Consistent marginals for the spin-1 XXZ J₁–J₂ chain with single-ion anisotropy

Each site n ∈ ℤ has a spin Sₙ of length 1 (ħ = 1), and

H = Σₙ [SˣₙSˣₙ₊₁ + SʸₙSʸₙ₊₁ + 0.25 (SᶻₙSᶻₙ₊₁ + SᶻₙSᶻₙ₊₂) + SˣₙSˣₙ₊₂ + SʸₙSʸₙ₊₂ + (Sᶻₙ)²].

Bound the ground-state energy per site, e, by requiring a cluster's density matrix to look translation invariant.

Gaps and percentages come from the printed, rounded numbers, unless stated otherwise.

On S₁…S₄, sharing each term equally among its copies gives

K = (1/3) (Sˣ₁Sˣ₂ + Sʸ₁Sʸ₂ + Sˣ₂Sˣ₃ + Sʸ₂Sʸ₃ + Sˣ₃Sˣ₄ + Sʸ₃Sʸ₄) + (1/12) (Sᶻ₁Sᶻ₂ + Sᶻ₂Sᶻ₃ + Sᶻ₃Sᶻ₄) + (1/2) (Sˣ₁Sˣ₃ + Sʸ₁Sʸ₃ + Sˣ₂Sˣ₄ + Sʸ₂Sʸ₄) + (1/8) (Sᶻ₁Sᶻ₃ + Sᶻ₂Sᶻ₄) + (1/4) [(Sᶻ₁)² + (Sᶻ₂)² + (Sᶻ₃)² + (Sᶻ₄)²],

whose translates add up to H. The lowest sectors of K begin at −1.303 for total Sᶻ = 0 (19 states), −1.109 for ±1 (16) and −0.589 for ±2 (10). So e ≥ −1.303 (bounds are verified and rounded outwards). Averaged over translations, the true state has the same reduced density matrix (marginal) on S₁S₂S₃ and S₂S₃S₄, and minimizing ⟨K⟩ under that condition raises the bound to −1.093. To see what matters, each row below requires one more operator to have the same mean on all its copies in the cluster. Each was picked for its gain and simplicity, from up to 13 tried at that step.

operator | copies' means in the previous optimal density matrix | e ≥ | part of the full gain so far | lost if only this row is dropped (from unrounded values)
SˣₙSˣₙ₊₁ + SʸₙSʸₙ₊₁ | −0.94, 0.77, −0.94 | −1.133 | 81% | 7%
(Sᶻₙ)²(Sᶻₙ₊₁)² | 0.113, 0.126, 0.113 | −1.119 | 88% | 2%
(Sₙ·Sₙ₊₁)² | 1.578, 1.614, 1.578 | −1.116 | 89% | 10%
SᶻₙSᶻₙ₊₁ | −0.05, 0.03, −0.05 | −1.105 | 94% | 4%
(Sᶻₙ)² | 0.347, 0.356, 0.356, 0.347 | −1.098 | 98% | 4%
{Sₙ₊₁·Sₙ, Sₙ·Sₙ₊₂} (anticommutator) | −0.096, −0.044 | −1.096 | 99% | 1%

The multipliers of these conditions add terms that cancel between translates. Rounded, they give the certificate

K′ = −0.03 (Sˣ₁Sˣ₂ + Sʸ₁Sʸ₂) + 1.09 (Sˣ₂Sˣ₃ + Sʸ₂Sʸ₃) − 0.06 (Sˣ₃Sˣ₄ + Sʸ₃Sʸ₄) − 0.29 Sᶻ₁Sᶻ₂ + 0.77 Sᶻ₂Sᶻ₃ − 0.23 Sᶻ₃Sᶻ₄ + 0.5 (Sˣ₁Sˣ₃ + Sʸ₁Sʸ₃) + 0.5 (Sˣ₂Sˣ₄ + Sʸ₂Sʸ₄) + 0.125 Sᶻ₁Sᶻ₃ + 0.125 Sᶻ₂Sᶻ₄ − 0.42 (Sᶻ₁)² + 1.06 (Sᶻ₂)² + 0.93 (Sᶻ₃)² − 0.57 (Sᶻ₄)² + 0.69 (Sᶻ₁)²(Sᶻ₂)² − 1.54 (Sᶻ₂)²(Sᶻ₃)² + 0.85 (Sᶻ₃)²(Sᶻ₄)² − 0.4 (S₁·S₂)² + 0.71 (S₂·S₃)² − 0.31 (S₃·S₄)² − 0.07 {S₂·S₁, S₁·S₃} + 0.07 {S₃·S₂, S₂·S₄}.

The lowest sectors of K′ begin at −1.099 for total Sᶻ = 0, −1.092 for ±1 and −1.039 for ±2. So e ≥ −1.099. The last row's −1.096 uses the multipliers before rounding, and the full −1.093 uses all the conditions, in separate certificates.

Matrix-product states of bond dimension χ give e ≤ −0.684 (χ = 2), −0.761 (χ = 4), −0.800 (χ = 8), −0.822 (χ = 16) and −0.826 (χ = 32). The best product state found has −0.681, so the correlation energy is about 0.145. The table's three lower bounds impose no condition, equal means for the terms of H, and equal marginals. The gap from the third to −0.826 is given relative to the correlation energy.

cluster | states | no condition | terms of H | marginals | gap | time
S₁S₂S₃ | 27 | −1.259 | −1.142 | −1.142 | 218% | 0.4 s
S₁…S₄ | 81 | −1.303 | −1.130 | −1.093 | 184% | 0.1 s
S₁…S₅ | 243 | −1.063 | −0.941 | −0.925 | 68% | 0.4 s

Hence −0.925 ≤ e ≤ −0.826. The lower bound comes from the marginals on S₁…S₅, by a separate certificate that is not printed. On S₁…S₅, operators outside H close 14% of the gap left at −0.941.

uncertified mean | optimum on 4 spins | on 5 | trial state
SˣₙSˣₙ₊₁ + SʸₙSʸₙ₊₁ | −0.011 | −0.319 | −0.223
SᶻₙSᶻₙ₊₁ | −0.001 | −0.044 | −0.029
SˣₙSˣₙ₊₂ + SʸₙSʸₙ₊₂ | −1.354 | −0.857 | −0.895
SᶻₙSᶻₙ₊₂ | −0.362 | −0.100 | −0.104
(Sᶻₙ)² | 0.363 | 0.288 | 0.324
(Sᶻₙ)²(Sᶻₙ₊₁)² | 0.139 | 0.084 | 0.115
(Sₙ·Sₙ₊₁)² | 1.545 | 1.813 | 1.733
{Sₙ₊₁·Sₙ, Sₙ·Sₙ₊₂} | −0.024 | −0.419 | −0.220

The optimum has entropy under 0.01 bits on S₁…S₄ but 1.31 on S₁S₂S₃, a drop that no translation-invariant state can have. On S₁…S₅ the drop is 1.2 bits.

With coefficient g on O = (Sᶻₙ)², equal marginals within S₁…S₅ and freshly optimized trial states with χ ≤ 16 give:

g | e ≥ | e ≤ | product state | gap | ⟨O⟩ at the optimum | in the trial state
0.25 | −1.211 | −1.121 | −1.003 | 76% | 0.479 | 0.472
0.5 | −1.098 | −1.008 | −0.889 | 76% | 0.423 | 0.437
1 | −0.925 | −0.822 | −0.681 | 73% | 0.288 | 0.312
1.5 | −0.797 | −0.688 | −0.500 | 58% | 0.228 | 0.230
2 | −0.695 | −0.588 | −0.347 | 44% | 0.183 | 0.171